Quantum bond vibrations in a C₁₈H₁₂ skeleton with one four-membered ring, two six-membered rings and one eight-membered ring

In a Su–Schrieffer–Heeger model without Coulomb terms, 18 π electrons in all, each of spin ½, move on 18 carbon atoms, bonded along 1–2–3–4–5–6–7–8–9–10–7, 1–18–17–4, 3–8, 5–16–15–14–13–12–11–6. The one-electron matrix h has −t on each of the 21 bonds, and each t is the coordinate of its own untruncated oscillator, with the potential (t − 1)²/κ and the quantum ω. In units of an unstrained bond's hopping, κ = 1 and ω = 0.1. Enclose the ground energy E, counted from the free oscillators' zero-point energy.

Bounds are rounded outwards (lower ones down, upper ones up), and both terms of a bond's energy are rounded so as to lower it. The tables' gaps come from the printed numbers.

At t = 1, det(x + h) = (x⁹ − 3x⁸ − 6x⁷ + 21x⁶ + 8x⁵ − 43x⁴ + 2x³ + 26x² − 4x − 1)(x⁹ + 3x⁸ − 6x⁷ − 21x⁶ + 8x⁵ + 43x⁴ + 2x³ − 26x² − 4x + 1). The occupied Hückel levels are −2.556, −1.969, −1.966, −1.547, −1.432, −1.110, −0.963, −0.315, −0.136, which before rounding give −23.989. A Lewis structure that doubles 1–18, 2–3, 4–17, 5–16, 6–11, 7–10, 8–9, 12–13, 14–15, at t = 2, gives E ≤ −9·3 = −27.

At any geometry the electrons' energy is at least −tr|X|, with X = h − μ, and tr|X| ≤ tr(A + XA⁻¹X)/2 for every matrix A > 0. That is quadratic in the t's, so H lies above a set of softened harmonic oscillators. For μ = 0 and a diagonal A, each atom adds −A/2. A bond gains −ct², with c the mean of 1/A on its two atoms, and its ground energy is −c/(1 − κc) + (ω/2)(√(1 − κc) − 1).
A = 2.5, as in McClelland's bound, gives E ≥ −18·1.25 − 21(0.6667 + 0.0113) = −36.738. Better, take A = 2.4 on the twelve atoms with two bonds and 2.8 on the six atoms with three bonds:
nine bonds of type 2–2: c = 5/12, 1 − κc = 7/12, energy −0.7143 − 0.0119
six bonds of type 2–3: c = 65/168, 1 − κc = 103/168, energy −0.6311 − 0.0109
six bonds of type 3–3: c = 5/14, 1 − κc = 9/14, energy −0.5556 − 0.01
So E ≥ −(12·2.4 + 6·2.8)/2 − 9·0.7262 − 6·0.642 − 6·0.5656 = −36.5814.

From above, relaxing the bonds to t = 1 + κp, with p the bond order, moves the levels to −3.91, −3.13, −3.02, −2.46, −2.32, −1.80, −1.60, −0.91, −0.54, at an elastic cost of 7.860. From the unrounded levels, that determinant gives E ≤ −31.497, and mixing in states with one phonon and one electron–hole pair gives E ≤ −31.583 (40 ms). The unrounded levels' HOMO–LUMO gap goes from 0.271 to 1.073. The tables give upper minus lower bound relative to the upper bound's gain over Hückel, here 7.594. The choice A = |X|, with μ at the Fermi level, makes the inequality exact at one geometry. At the relaxed one its diagonal is 2.20, 2.13, 2.47, 2.43, 2.30, 2.40, 2.24, 2.18, 2.02, 2.00, 2.09, 2.14, 2.10, 2.12, 2.11, 2.10, 2.15, 2.18. The first two rows are worked above, and the last bound is a separate certificate with a full matrix A.
A | E ≥ | gap
a number | −36.738 | 68%
by number of bonds | −36.5814 | 66%
|X| with every t ≈ 1.56 | no bound: the oscillators are unstable | undefined
|X| at the relaxed geometry | no bound: the oscillators are unstable | undefined
optimized (0.1 s) | −31.972 | 5.1%

The optimized A leaves frequencies of 0.07 to 0.81 times ω. Against the determinant it loses 0.475, 7.6% of that in the potential's minimum and 92.4% in zero-point energy, while the phonon admixture gains 0.086. Uncertified:
bonds | Hückel p | relaxed t | mean t in the lower bound
1–2 | 0.74 | 1.80 | 1.75
1–18 | 0.58 | 1.51 | 1.55
2–3 | 0.53 | 1.47 | 1.52
3–4 | 0.47 | 1.49 | 1.50
3–8 | 0.60 | 1.64 | 1.57
4–5 | 0.56 | 1.61 | 1.53
4–17 | 0.55 | 1.49 | 1.53
5–6 | 0.42 | 1.56 | 1.50
5–16 | 0.54 | 1.34 | 1.43
6–7 | 0.68 | 1.68 | 1.66
6–11 | 0.47 | 1.30 | 1.36
7–8 | 0.39 | 1.60 | 1.48
7–10 | 0.39 | 1.13 | 1.24
8–9 | 0.42 | 1.15 | 1.29
9–10 | 0.71 | 1.95 | 1.82
11–12 | 0.73 | 1.90 | 1.83
12–13 | 0.55 | 1.33 | 1.40
13–14 | 0.69 | 1.88 | 1.80
14–15 | 0.57 | 1.34 | 1.43
15–16 | 0.69 | 1.88 | 1.78
17–18 | 0.73 | 1.79 | 1.74

one change | range of relaxed t | E ≥, relaxed A | E ≥, optimized A | E ≤ | gap
ω = 0.03 | as above | unstable | −31.660 | −31.524 | 1.8%
ω = 0.3 | as above | unstable | −32.807 | −31.730 | 14%
ω = 0.5 | as above | unstable | −33.571 | −31.856 | 22%
ω = 1 | as above | unstable | −35.284 | −32.107 | 39%
κ = 0.1 | 1.04 to 1.07 | −24.789 | −24.786 | −24.720 | 9.0%
κ = 0.2 | 1.07 to 1.15 | −25.589 | −25.579 | −25.455 | 8.5%
κ = 0.3 | 1.09 to 1.24 | −26.387 | −26.371 | −26.195 | 8.0%
κ = 1.2 | 1.13 to 2.15 | unstable | −33.601 | −33.170 | 4.7%
κ = 1.5 | 1.13 to 2.46 | unstable | −36.064 | −35.576 | 4.2%